Four estimates tested against bounds for the transverse-field Ising model on a bow tie

The bonds ⟨ij⟩ are 1–2, 1–3, 2–3, 3–4, 3–5, 4–5. With Pauli matrices, H = Σ J ZᵢZⱼ − Σ h Xᵢ. On which side of the lowest eigenvalue E₀ do the usual estimates from three moments of a state φ fall?
  (a) J = 1; h = 1; φ is built from a configuration of lowest energy
  (b) J = −1; h = 1; φ is spread over all configurations
  (c) J = 2 on 1–2, 4–5 and −3 elsewhere; h = 1; φ is spread over all configurations

Bounds are rounded outwards (lower ones down, upper ones up), while estimates and Ritz values are rounded to the nearest. Percentages come from the rounded numbers as printed.

(a) No off-diagonal element is positive, so by Perron–Frobenius some ground state is nonnegative and has every symmetry. Up to the site permutations (1 4 2 5) and (1 2), and flipping all spins, the amplitudes (with their weights) are ψ₁ on ↑↑↑↑↑ (2), ψ₂ on ↓↑↑↑↑ (8), ψ₃ on ↑↑↓↑↑ (2), ψ₄ on ↓↓↑↑↑ (4), ψ₅ on ↓↑↓↑↑ (8), ψ₆ on ↓↑↑↓↑ (8). The weight w counts the configurations that share an amplitude. H is symmetric for the squared norm Σ wψ², and ⟨H⟩ = Σ wψ(Hψ)/Σ wψ². On the amplitudes, H acts as
  (Hψ)₁ = 6ψ₁ − 4ψ₂ − ψ₃
  (Hψ)₂ = −ψ₁ + 2ψ₂ − ψ₄ − ψ₅ − 2ψ₆
  (Hψ)₃ = −ψ₁ − 2ψ₃ − 4ψ₅
  (Hψ)₄ = −2ψ₂ + ψ₄ − 2ψ₅
  (Hψ)₅ = −ψ₂ − ψ₃ − ψ₄ − 2ψ₅ − 2ψ₆
  (Hψ)₆ = −2ψ₂ − 2ψ₅ − 3ψ₆

φ = (0, 0, 1, 0, 0, 0) has Hφ = (−1, 0, −2, 0, −1, 0) and H²φ = (−4, 2, 9, 2, 4, 2). Its means of H, H² and H³ are −4/2, 18/2, −60/2, so its energy is η = −2, with variance σ² = 5 and third central moment κ = 8. In the span of φ and Hφ, the Ritz values are η + y ± √(y² + σ²) with y = κ/(2σ²), here −6/5 ± √(16/25 + 5) ≈ −3.575, 1.175, and φ's squared overlap with the lower state is p = [1 + y/√(y² + σ²)]/2 ≈ 0.668.

For any positive ψ, the lowest level is a weighted average of the entry-by-entry ratios Hψ/ψ, as the overlap of ψ with that nonnegative ground state shows. So the least ratio is a lower bound (Barta), while ⟨H⟩ is an upper bound. ψ = (13, 24, 56, 22, 52, 52) gives Hψ = (−74, −143, −333, −130, −310, −308), with ratios of about −5.69, −5.96, −5.95, −5.91, −5.96, −5.92. The least gives E₀ ≥ −155/26 ≥ −5.9616, and ⟨H⟩ = (−1924 − 27456 − 37296 − 11440 − 128960 − 128128)/(338 + 4608 + 6272 + 1936 + 21632 + 21632) ≤ −5.9414.

Hence −5.9616 ≤ E₀ ≤ −5.9414, a gap of 0.51% of the trial energy's depth below the best unsymmetrized configuration (at −2). Numerically (uncertified) E₀ ≈ −5.9415, so the lower bound has over 99% of the slack.

Set against that enclosure, the estimates from φ (with the Ritz values and p unrounded) are
  Weinstein, η − σ: −4.236, above E₀
  Temple, η − σ²/(β − η) with the upper Ritz value for β: −3.575, above E₀
  Davidson, which multiplies the lower Ritz value's gain on η by 2 − p: −4.097, above E₀
  connected moments, η − σ⁴/κ: −5.125, above E₀
Temple's formula has returned the lower Ritz value, an upper bound: it needs a β that is at most the second level. Weinstein's interval η ± σ always holds some level, but here not the lowest.

(b) Now
  (Hψ)₁ = −6ψ₁ − 4ψ₂ − ψ₃
  (Hψ)₂ = −ψ₁ − 2ψ₂ − ψ₄ − ψ₅ − 2ψ₆
  (Hψ)₃ = −ψ₁ + 2ψ₃ − 4ψ₅
  (Hψ)₄ = −2ψ₂ − 3ψ₄ − 2ψ₅
  (Hψ)₅ = −ψ₂ − ψ₃ − ψ₄ + 2ψ₅ − 2ψ₆
  (Hψ)₆ = −2ψ₂ − 2ψ₅ + ψ₆

φ = (1, 1, 1, 1, 1, 1) has Hφ = (−11, −7, −3, −7, −3, −3) and H²φ = (97, 41, 17, 41, 17, 17). Its means of H, H² and H³ are −160/32, 992/32, −6496/32, so η = −5, with σ² = 6 and κ = 12. The Ritz values are −4 ± √(1 + 6) ≈ −6.646, −1.354, and p ≈ 0.689.

ψ = (54, 15, 8, 10, 5, 5) gives Hψ = (−392, −109, −58, −70, −33, −35), with ratios of about −7.26, −7.27, −7.25, −7, −6.6, −7. The least gives E₀ ≥ −109/15 ≥ −7.2667, and ⟨H⟩ = (−42336 − 13080 − 928 − 2800 − 1320 − 1400)/(5832 + 1800 + 128 + 400 + 200 + 200) = −7733/1070 ≤ −7.2271.

Hence −7.2667 ≤ E₀ ≤ −7.2271, a gap of 3.2% of the trial energy's depth below the best unsymmetrized configuration (at −6). Numerically E₀ ≈ −7.2301, so the lower bound has 92% of the slack.

Set against that enclosure, the estimates from φ (with the Ritz values and p unrounded) are
  Weinstein: −7.449, below E₀
  Temple: −6.646, above E₀
  Davidson: −7.158, above E₀
  connected moments: −8.000, below E₀

(c) Now
  (Hψ)₁ = −8ψ₁ − 4ψ₂ − ψ₃
  (Hψ)₂ = −ψ₁ − 6ψ₂ − ψ₄ − ψ₅ − 2ψ₆
  (Hψ)₃ = −ψ₁ + 16ψ₃ − 4ψ₅
  (Hψ)₄ = −2ψ₂ + 3ψ₄ − 2ψ₅
  (Hψ)₅ = −ψ₂ − ψ₃ − ψ₄ + 6ψ₅ − 2ψ₆
  (Hψ)₆ = −2ψ₂ − 2ψ₅ − 5ψ₆

φ = (1, 1, 1, 1, 1, 1) has Hφ = (−13, −11, 11, −1, 1, −9) and H²φ = (137, 97, 185, 17, 25, 65). Its means of H, H² and H³ are −160/32, 2208/32, −12576/32, so η = −5, with σ² = 44 and κ = 392. The Ritz values are −6/11 ± √(2401/121 + 44) ≈ −8.536, 7.445, and p ≈ 0.779.

ψ = (38, 16, 2, 3, 3, 8) gives Hψ = (−370, −156, −18, −29, −19, −78), with ratios of about −9.74, −9.75, −9, −9.67, −6.33, −9.75. The least gives E₀ ≥ −39/4 = −9.75, and ⟨H⟩ = (−28120 − 19968 − 72 − 348 − 456 − 4992)/(2888 + 2048 + 8 + 36 + 72 + 512) ≤ −9.6973.

Hence −9.75 ≤ E₀ ≤ −9.6973, a gap of 3.1% of the trial energy's depth below the best unsymmetrized configuration (at −8). Numerically E₀ ≈ −9.7076, so the lower bound has 80% of the slack.

Set against that enclosure, the estimates from φ (with the Ritz values and p unrounded) are
  Weinstein: −11.633, below E₀
  Temple: −8.536, above E₀
  Davidson: −9.318, above E₀
  connected moments: −9.939, below E₀